Cutting a 15-site piece of the square lattice into fragments: lower bounds in the attractive Hubbard model

The sites, with one orbital each, lie on a square grid:

 1   2
 3   4   5   6   7
     8       9  10
    11  12  13  14
            15

The 18 nearest-neighbour bonds are 1–2, 3–4–5–6–7, 9–10, 11–12–13–14, 1–3, 2–4, 4–8, 6–9, 7–10, 8–11, 9–13, 10–14 and 13–15. The Hamiltonian is H = −t Σ hᵢⱼ + U Σ nᵢ↑nᵢ↓, where hᵢⱼ = Σσ (c†ᵢσ cⱼσ + h.c.) hops along a bond. Here t = 1 and U = −2, so energies are in units of t.

We bound E₀, the lowest energy of this finite lattice model with 14 electrons, using interacting pieces of at most six sites.

Bounds are rounded outwards (lower ones down, upper ones up, after a tiny safety margin that can shift even round values). Gaps and percentages come from the printed numbers.

From above, the best determinant found gives −26.056 and a matrix-product state of bond dimension 200 gives E₀ ≤ −26.808, with a hopping energy of −17.6. For a lower bound, put xᵢ = nᵢ − 1 and qᵢ = xᵢ²/2. Since Σxᵢ = −1, the on-site terms equal −2Σqᵢ + 1, and any multiple μ(Σxᵢ + 1) can be subtracted. If H is cut into pieces, E₀ is at least the sum of their lowest eigenvalues, each taken over all electron numbers N and spins S (Anderson's bound).

Start with the bonds. Each term is shared equally among those of the 18 pieces that contain it. Here μ = −1.2, which leaves a constant of 2.2. Like pieces share a row.

piece | how many | N, S | energy ≥
−h₁₂ − (q₁ + q₂) + 0.6(x₁ + x₂) | 4 | 2, 0 | −2.562
−h₂₄ − q₂ − 0.5q₄ + 0.6x₂ + 0.3x₄ | 6 | 2, 0 | −2.442
−h₅₆ − q₅ − (2/3)q₆ + 0.6x₅ + 0.4x₆ | 4 | 2, 0 | −2.475
−h₆₉ − (2/3)(q₆ + q₉) + 0.4(x₆ + x₉) | 2 | 2, 0 | −2.361
−h₉,₁₃ − (2/3)q₉ − 0.5q₁₃ + 0.4x₉ + 0.3x₁₃ | 1 | 2, 0 | −2.317
−h₁₃,₁₅ − 0.5q₁₃ − 2q₁₅ + 0.3x₁₃ + 1.2x₁₅ | 1 | 2, 0 | −3.028

So E₀ ≥ 2.2 − 4×2.562 − 6×2.442 − 4×2.475 − 2×2.361 − 2.317 − 3.028 = −42.667. The pieces' ground states disagree: ⟨q₁₃⟩ is 0.287 in {9, 13} but 0.371 in {13, 15} (the symmetry-averaged trial state has 0.302). Moving a little of a term to the piece where it contributes the higher energy raises the sum.

The next table tunes the shares, then adds a free-electron piece that spans the whole graph (its minimum is −Σ|one-electron levels|), and then lets overlapping pieces trade terms Sᵢ·Sⱼ, xᵢxⱼ and longer hops that cancel in the sum. Each entry has its own tuned μ. A piece that lies inside a larger one is dropped. A linking piece is a bond that those rings miss, with its neighbours if that makes at most six.

pieces | how many | sites in each | equal | tuned | free piece | trades | gap/hopping energy | seconds
bonds | 18 | 2 | −42.65 | −42.40 | −31.18 | −31.18 | 25% | 2.6
stars (a site and its neighbours) | 14 | 3–5 | −31.67 | −29.51 | −29.07 | −28.96 | 12% | 4.7
connected triples | 30 | 3 | −34.24 | −33.09 | −29.76 | −29.70 | 16% | 7.1
squares with linking pieces | 9 | 4–6 | −30.54 | −28.51 | −28.35 | −27.96 | 6.5% | 24
connected sets of four | 46 | 4 | −33.69 | −29.03 | −28.69 | −28.38 | 8.9% | 28
fused squares (joined in pairs where they share a bond) with linking pieces | 8 | 4–6 | −29.88 | −28.13 | −28.07 | −27.64 | 4.7% | 20

For the fused squares with linking pieces, the three steps remove 57%, 2% and 14% of the equal shares' gap.

Here is a whole certificate on the fused squares with linking pieces, with the shares from the column “free piece” rounded. Here μ = 0, which leaves a constant of 1. A piece's slack is its mean in the trial state less its bound.

piece | copies | N, S | energy ≥ | slack
−(h₁₂ + h₁₃) − 0.5(h₂₄ + h₃₄) − 2(q₁ + q₂ + q₃) + 0.25q₄ | 1 | 3, 1/2 or 5, 1/2 | −5.088 | 0.059
−0.25(h₂₄ + h₃₄) − 0.45h₄₅ − 0.4h₄₈ − 0.05h₅₆ − 1.6q₄ − 0.75q₅ + 0.05q₆ − 0.1q₈ | 1 | tie, 4 to 8 electrons | −2.188 | 0.135
−0.15(h₂₄ + h₃₄) − 0.2h₄₅ − 0.25h₄₈ − 0.05h₈,₁₁ − 0.9q₄ − 0.05q₅ − 0.4q₈ + 0.05q₁₁ | 1 | tie, 4 to 8 electrons | −1.227 | 0.081
−0.1h₄₅ − 0.65h₅₆ − 0.35h₆₇ − 0.45h₆₉ + 0.1q₄ − 1.2q₅ − 2.05q₆ − 0.1q₇ − 0.2q₉ | 1 | 4, 0 or 6, 0 | −2.899 | 0.216
−0.15h₄₈ − 0.75h₈,₁₁ − 0.65h₁₁,₁₂ + 0.15q₄ − 1.5q₈ − 2.1q₁₁ − 0.75q₁₂ | 1 | 4, 0 | −3.439 | 0.169
−0.45h₆₇ − 0.3h₆₉ − 0.85(h₇,₁₀ + h₁₀,₁₄) − 0.8h₉,₁₀ − 0.25h₉,₁₃ − 0.35h₁₃,₁₄ − 1.9q₇ − 1.7q₉ − 2(q₁₀ + q₁₄) + 0.3q₁₃ | 1 | 6, 0 | −6.311 | 0.231
−0.05q₁₁ | 1 | 0, 0 or 2, 0 | −0.026 | 0.010
−0.5h₉,₁₃ − 0.15h₁₁,₁₂ − 0.75h₁₂,₁₃ − 0.45h₁₃,₁₄ − 0.85h₁₃,₁₅ − 0.1q₉ + 0.1q₁₁ − 1.25q₁₂ − 2.3q₁₃ − 2q₁₅ + 0.05x₁₃ | 1 | 8, 0 | −4.669 | 0.204
−0.1(h₂₄ + h₃₄) − 0.25(h₄₅ + h₆₉ + h₉,₁₃ + h₁₂,₁₃) − 0.2(h₄₈ + h₆₇ + h₈,₁₁ + h₉,₁₀ + h₁₁,₁₂ + h₁₃,₁₄) − 0.3h₅₆ − 0.15(h₇,₁₀ + h₁₀,₁₄ + h₁₃,₁₅) − 0.05x₁₃ | 1 | free | −3.269 | 0.201

So E₀ ≥ 1 − 5.088 − 2.188 − 1.227 − 2.899 − 3.439 − 6.311 − 0.026 − 4.669 − 3.269 = −28.116. The slacks add up to 1.306, which is this certificate's gap up to rounding, and 18% of that lies in the piece on {6, 7, 9, 10, 13, 14}. The best entry in the table of all the cuts gives −27.64 ≤ E₀ ≤ −26.808.